Local energies for Rydberg atoms with blockade on a graph of five sites and seven bonds

The bonds ⟨ij⟩ are 1–2, 1–3, 2–3, 2–4, 2–5, 3–4, 3–5. Each atom is 0 or 1 (excited, at energy δ), and bonded atoms are never both excited. Each allowed flip has amplitude −g. Enclose the lowest eigenvalue E₀ for
  (a) g = 1 on sites 2, 3 and 2 elsewhere; δ = 4 on sites 2, 3 and −4 elsewhere
  (b) g = 3; δ = −4

Bounds are rounded outwards (lower ones down, upper ones up). Percentages come from the rounded numbers as printed.

(a) No off-diagonal element is positive, so by Perron–Frobenius some ground state is nonnegative and has every symmetry. Up to the site permutations (1 4 5), (1 4) and (2 3), the amplitudes (with their weights) are ψ₁ on 00000 (1), ψ₂ on 10000 (3), ψ₃ on 01000 (2), ψ₄ on 10010 (3), ψ₅ on 10011 (1). The weight w counts the configurations that share an amplitude. H is symmetric for the squared norm Σ wψ², and ⟨H⟩ = Σ wψ(Hψ)/Σ wψ². On the amplitudes, H acts as
  (Hψ)₁ = −6ψ₂ − 2ψ₃
  (Hψ)₂ = −2ψ₁ − 4ψ₂ − 4ψ₄
  (Hψ)₃ = −ψ₁ + 4ψ₃
  (Hψ)₄ = −4ψ₂ − 8ψ₄ − 2ψ₅
  (Hψ)₅ = −6ψ₄ − 12ψ₅
The row sums are −8, −10, 3, −14, −18, so E₀ ≥ −18 (Gershgorin).

For any positive ψ, the lowest level is a weighted average of the entry-by-entry ratios Hψ/ψ, as the overlap of ψ with that nonnegative ground state shows. So the least ratio is a lower bound (Barta), while ⟨H⟩ is an upper bound. ψ = (1, 1, 1, 2, 4) gives Hψ = (−8, −14, 3, −28, −60), with ratios −8, −14, 3, −14, −15. The least gives E₀ ≥ −15, and ⟨H⟩ = (−8 − 42 + 6 − 168 − 240)/(1 + 3 + 2 + 12 + 16) = −226/17 ≤ −13.2941.

ψ = (1, 2, 1, 4, 9) gives Hψ = (−14, −26, 3, −58, −132), with ratios of about −14, −13, 3, −14.5, −14.67. The least gives E₀ ≥ −44/3 ≥ −14.6667, and ⟨H⟩ = (−14 − 156 + 6 − 696 − 1188)/(1 + 12 + 2 + 48 + 81) = −128/9 ≤ −14.2222.

ψ = (6, 14, 1, 33, 79) gives Hψ = (−86, −200, −2, −478, −1146), with ratios of about −14.33, −14.29, −2, −14.48, −14.51. The least gives E₀ ≥ −1146/79 ≥ −14.5064, and ⟨H⟩ = (−516 − 8400 − 4 − 47322 − 90534)/(36 + 588 + 2 + 3267 + 6241) ≤ −14.4835.

Hence −14.5064 ≤ E₀ ≤ −14.4835, a gap of 0.92% of the trial energy's depth below the best unsymmetrized configuration (at −12). Numerically (uncertified) E₀ ≈ −14.4856, so the lower bound has 91% of the slack.

(b) Now
  (Hψ)₁ = −9ψ₂ − 6ψ₃
  (Hψ)₂ = −3ψ₁ − 4ψ₂ − 6ψ₄
  (Hψ)₃ = −3ψ₁ − 4ψ₃
  (Hψ)₄ = −6ψ₂ − 8ψ₄ − 3ψ₅
  (Hψ)₅ = −9ψ₄ − 12ψ₅
The row sums are −15, −13, −7, −17, −21, so E₀ ≥ −21.

ψ = (2, 2, 1, 3, 5) gives Hψ = (−24, −32, −10, −51, −87), with ratios −12, −16, −10, −17, −17.4. The least gives E₀ ≥ −87/5 = −17.4, and ⟨H⟩ = (−48 − 192 − 20 − 459 − 435)/(4 + 12 + 2 + 27 + 25) = −577/35 ≤ −16.4857.

ψ = (2, 3, 1, 5, 9) gives Hψ = (−33, −48, −10, −85, −153), with ratios −16.5, −16, −10, −17, −17. The least gives E₀ ≥ −17, and ⟨H⟩ = (−66 − 432 − 20 − 1275 − 1377)/(4 + 27 + 2 + 75 + 81) = −3170/189 ≤ −16.7724.

ψ = (14, 23, 4, 42, 78) gives Hψ = (−231, −386, −58, −708, −1314), with ratios of about −16.5, −16.78, −14.5, −16.86, −16.85. The least gives E₀ ≥ −118/7 ≥ −16.8572, and ⟨H⟩ = (−3234 − 26634 − 464 − 89208 − 102492)/(196 + 1587 + 32 + 5292 + 6084) ≤ −16.8320.

Hence −16.8572 ≤ E₀ ≤ −16.8320, a gap of 0.52% of the trial energy's depth below the best unsymmetrized configuration (at −12). Numerically E₀ ≈ −16.8337, so the lower bound has 93% of the slack.